Matching powers in a factorization for a sextic potential in two dimensions

A particle in two dimensions has H = −∇² + V with V = 4r⁶ + 12r⁵ + 21r⁴ + 39r³/2 − 7r² − 21r (ħ²/2m = 1). E₀ is its lowest energy with angular momentum ℓ = 2. Choose the factorization so as to cancel as much of V as possible. Does it give E₀ exactly?

Bounds are rounded outwards (lower ones down, upper ones up). Gaps and percentages come from the rounded numbers as printed.

Writing ψ = r²e^(2iθ)f(r) makes f a radial function in 6 dimensions, with ∇²f = f″ + 5f′/r and weight r⁵.

For real W(r), integrating ‖f′ + Wf‖² by parts gives H = A†A + U, with A = d/dr + W and U = V + div W − W², where div W = W′ + 5W/r (it is enough to treat f that vanish near r = 0). As A†A ≥ 0, E₀ ≥ inf U, and a number lies under U if the difference can be written with no negative term. Take W = ar³ + br² + kr, and cancel the coefficients in U of
  r⁶: 4 − a² = 0, take a = 2
  r⁵: 12 − 2ab = 12 − 4b = 0, so b = 3
  r⁴: −2ak − b² + 21 = 12 − 4k = 0, so k = 3

With W = 2r³ + 3r² + 3r,
  div W = 16r² + 21r + 18 and W² = 4r⁶ + 12r⁵ + 21r⁴ + 18r³ + 9r²
  U = 3r³/2 + 18
  U − 18 = 3r³/2 ≥ 0
so E₀ ≥ 18, though not with equality, as U isn't constant.

It pays to cancel less. For W = 109r²/15 + 23/30,
  div W = 763r/15 + 23/(6r) and W² = 11881r⁴/225 + 2507r²/225 + 529/900
  U = 4r⁶ + 12r⁵ − 7156r⁴/225 + 39r³/2 − 4082r²/225 + 448r/15 − 529/900 + 23/(6r)
  r(U − 55/3) = 4r⁷ + 12r⁶ − 7156r⁵/225 + 39r⁴/2 − 4082r³/225 + 448r²/15 − 17029r/900 + 23/6 = (r − 1/2)²[(r − 9/10)²(4r³ + 116r²/5 + 4886r/225 + 38231/2250) + 2(r − 7/12)² + 1867r/22500 + 263/75000] + (1/2)(r − 53/80)² + 239/115200 ≥ 0
so E₀ ≥ 55/3 > 18.33.

Upper bound. The mean energy of any trial state is at least E₀. The state f = e^(−a²r²/2) has ⟨rⁿ⁺²⟩/⟨rⁿ⟩ = (n + 6)/(2a²) and ⟨r⟩ = 15√π/(16a), and kinetic energy 3a². So ⟨H⟩ = 3a² + 240/a⁶ + 2835√π/(16a⁵) + 252/a⁴ + 4095√π/(64a³) − 21/a² − 315√π/(16a), which has a minimum near a = 2.59, and a = 5/2 gives E₀ ≤ 75/4 + 3072/3125 + 1134√π/625 + 4032/625 + 819√π/200 − 84/25 − 63√π/8 < 19.35.

So 18.33 ≤ E₀ ≤ 19.35, a gap of 3.8% of the height above the bottom of the well (26.6). Numerically (uncertified) E₀ ≈ 18.520. On the same scale the lower bounds 18.00 and 18.33 miss it by 2.0% and 0.71%, and the upper by 3.1%.